Exactly solvable pieces for the spin-1/2 Heisenberg model on the frustrated bilayer triangular lattice, J = (−3/4, 1/2, 1)

Spins 1/2 sit on the infinite frustrated bilayer triangular lattice. Its 2D cell has two sites (A1, A2), and A1(1,0) is A1 shifted by (1,0) cells. Each cell's 13 bonds form three symmetry classes:
class 1, J₁ = −3/4: A1–A1(1,0), A1–A1(0,1), A1–A1(1,−1), A2–A2(1,0), A2–A2(0,1), A2–A2(1,−1) (in a layer, making separate nets)
class 2, J₂ = 1/2: A1–A2 (rungs, making dimers)
class 3, J₃ = 1: A1–A2(1,0), A1–A2(−1,0), A1–A2(0,1), A1–A2(0,−1), A1–A2(1,−1), A1–A2(−1,1) (diagonals between the layers, making a connected net)
H = Σ J Sᵢ·Sⱼ counts each bond once, with ħ = 1. Bound the ground-state energy per site, e.

Decimal bounds are rounded outwards (lower ones down, upper ones up). Gaps and percentages come from the printed numbers.

Let cₖ be the mean of ⟨S·S⟩ over class k. The classes have 3, 1/2 and 3 bonds per site, so e = −(9/4)c₁ + (1/4)c₂ + 3c₃. An operator inequality on a small piece, averaged over its symmetry copies, constrains c₁, c₂ and c₃ in any state. Minimizing e under such constraints gives a lower bound. A piece's sites are numbered as listed, and a sum of spins shares its letter with its quantum number.

Single bonds allow −3/4 ≤ c₁, c₂, c₃ ≤ 1/4, so e ≥ −3, with the optimum c = (1/4, −3/4, −3/4).

Stars.
(a) On the six-arm star {A1, A2(1,0), A2(−1,0), A2(0,1), A2(0,−1), A2(1,−1), A2(−1,1)}, K = S₂+…+S₇ and T = S₁+K give S₁·K = (1/2)T(T+1) − (1/2)K(K+1) − 3/8, with minimum −2 at (K, T) = (3, 5/2) (next −3/2 at (2, 3/2), then −1 at (1, 1/2)). Its six bonds of class 3 give 6c₃ ≥ −2, which the last optimum's −9/2 violates.
(b) On the seven-arm star {A1, A2, A2(1,0), A2(−1,0), A2(0,1), A2(0,−1), A2(1,−1), A2(−1,1)}, K = S₂+…+S₈ and T = S₁+K give S₁·K = (1/2)T(T+1) − (1/2)K(K+1) − 3/8, with minimum −9/4 at (K, T) = (7/2, 3) (next −7/4 at (5/2, 2), then −5/4 at (3/2, 1)). Its bonds 1–2 (class 2) and 1–3, 1–4, 1–5, 1–6, 1–7, 1–8 (class 3) give c₂ + 6c₃ ≥ −9/4, which the last optimum's −21/4 violates.
By c₁ ≤ 1/4, (a) and (b), e = (9/4)(−c₁) + (1/4)(6c₃) + (1/4)(c₂ + 6c₃) ≥ −9/16 − 1/2 − 9/16 = −13/8, now at c = (1/4, −1/4, −1/3).

Simplices.
(c) On the triangle {A1, A2(1,0), A2(0,1)}, T = S₁+S₂+S₃ gives S₁·S₂ + S₁·S₃ + S₂·S₃ = (1/2)T(T+1) − 9/8, with minimum −3/4 at T = 1/2 (next 3/4 at 3/2). Its bonds 2–3 (class 1) and 1–2, 1–3 (class 3) give c₁ + 2c₃ ≥ −3/4, which the last optimum's −5/12 satisfies.
They gain nothing, as c = (1/4, −1/4, −1/3) still satisfies all 6 inequalities kept for these pieces. The others aren't listed here.

Complete multipartite pieces.
(d) On the square {A1, A1(1,0), A2(0,1), A2(1,−1)} (opposite corners first), K = S₁+S₂, L = S₃+S₄ and T = K+L give K·L = (1/2)T(T+1) − (1/2)L(L+1) − (1/2)K(K+1), with minimum −2 at (K, L, T) = (1, 1, 0) (next −1 at (1, 1, 1)). Its four bonds of class 3 give 4c₃ ≥ −2, which the last optimum's −4/3 satisfies.
They gain nothing, as c = (1/4, −1/4, −1/3) still satisfies all 36 inequalities kept for these pieces. The others aren't listed here.

Pieces with weighted inner bonds gain nothing, as c = (1/4, −1/4, −1/3) still satisfies all 822 inequalities kept for these pieces, which aren't listed here.

Trial states give upper bounds.
Put A2 down and A1 up in every cell. Then 0 of 6, 1 of 1 and 6 of 6 bonds are antiparallel, so c = (1/4, −1/4, −1/4) and e ≤ −11/8 = −1.375.
On each antiparallel bond, with i up and j down, now apply exp(−2iθ SˣᵢSʸⱼ), and write s = sin θ, u = cos θ. These gates commute, and a partner of spin S shortens a site's mean spin by u^(2S). Summing 2S over a site's partners gives m = 7. With g = uᵐ⁻¹, a gated bond's ⟨S·S⟩ is multiplied by gᵢgⱼ + s(gᵢ + gⱼ), and any other's by u^(2S) for each partner that its ends don't share:
  c₁ = (1/4)u⁶
  c₂ = −(1/4)u¹² − (1/2)su⁶
  c₃ = −(1/4)u¹² − (1/2)su⁶
At s = 0.12, c ≈ (0.23935, −0.28661, −0.28661) and e ≤ −1.4700.

Each row keeps the pieces above it, except in the last column. Gaps run from the exact fractions above to the −1.4700 of the gated state, relative to its magnitude.
pieces added | inequalities kept for these pieces (the strongest for each left side) | e ≥ | gap | e ≥ from these and single bonds
single bonds | 6 | −3.0000 | 104% | −3.0000
stars | 13 | −1.6250 | 11% | −1.6250
simplices | 6 | −1.6250 | 11% | −2.1250
complete multipartite pieces | 36 | −1.6250 | 11% | −2.0625
pieces with weighted inner bonds | 822 | −1.6250 | 11% | −1.6250
The last column also rests on:
  4c₁ + 2c₂ + 4c₃ ≥ −3/2, from equal weights on the 5-site simplex {A1, A2, A1(1,0), A2(1,0), A2(0,1)}
  c₂ + 5c₃ ≥ −5/2, from equal weights on the complete bipartite graph of 2 + 3 sites {A1, A1(1,0), A2, A2(0,1), A2(1,−1)}
  3c₁ + 12c₃ ≥ −13/4, from weights 2 (1–2, 1–3, 1–4, 1–5, 1–6, 1–7) and 1 (2–3, 4–5, 6–7) on the three-triangle windmill {A1, A2(1,0), A2(0,1), A2(−1,0), A2(−1,1), A2(0,−1), A2(1,−1)}
  3c₁ + 2c₂ + 12c₃ ≥ −15/4, from weights 2 (1–2, 1–3, 1–4, 1–5, 1–6, 1–7, 1–8) and 1 (3–4, 5–6, 7–8) on the 8-site piece {A1, A2(0,1), A2, A2(−1,1), A2(1,0), A2(1,−1), A2(−1,0), A2(0,−1)}
  for simplices, e = 4(−c₁) + (5/4)(c₁ + 2c₃) + (1/8)(4c₁ + 2c₂ + 4c₃) ≥ −1 − 15/16 − 3/16 = −17/8
  for complete multipartite pieces, e = (9/4)(−c₁) + (7/16)(4c₃) + (1/4)(c₂ + 5c₃) ≥ −9/16 − 7/8 − 5/8 = −33/16
  for pieces with weighted inner bonds, e = 3(−c₁) + (1/8)(3c₁ + 12c₃) + (1/8)(3c₁ + 2c₂ + 12c₃) ≥ −3/4 − 13/32 − 15/32 = −13/8
Of the inequalities kept in all rows together, 869 aren't printed above, as no bound in the table needs them.

So −1.6250 ≤ e ≤ −1.4700. The gated state leaves slack 0.0107 in c₁ ≤ 1/4, 0.2803 in (a) and 0.2437 in (b). Multiplied by 9/4, 1/4 and 1/4, that is 16%, 45% and 39% of the gap of 0.1550. With e ≤ −1.4700, single bonds and the lettered inequalities force c₁ ≥ 0.181; −0.334 ≤ c₃ ≤ −0.240.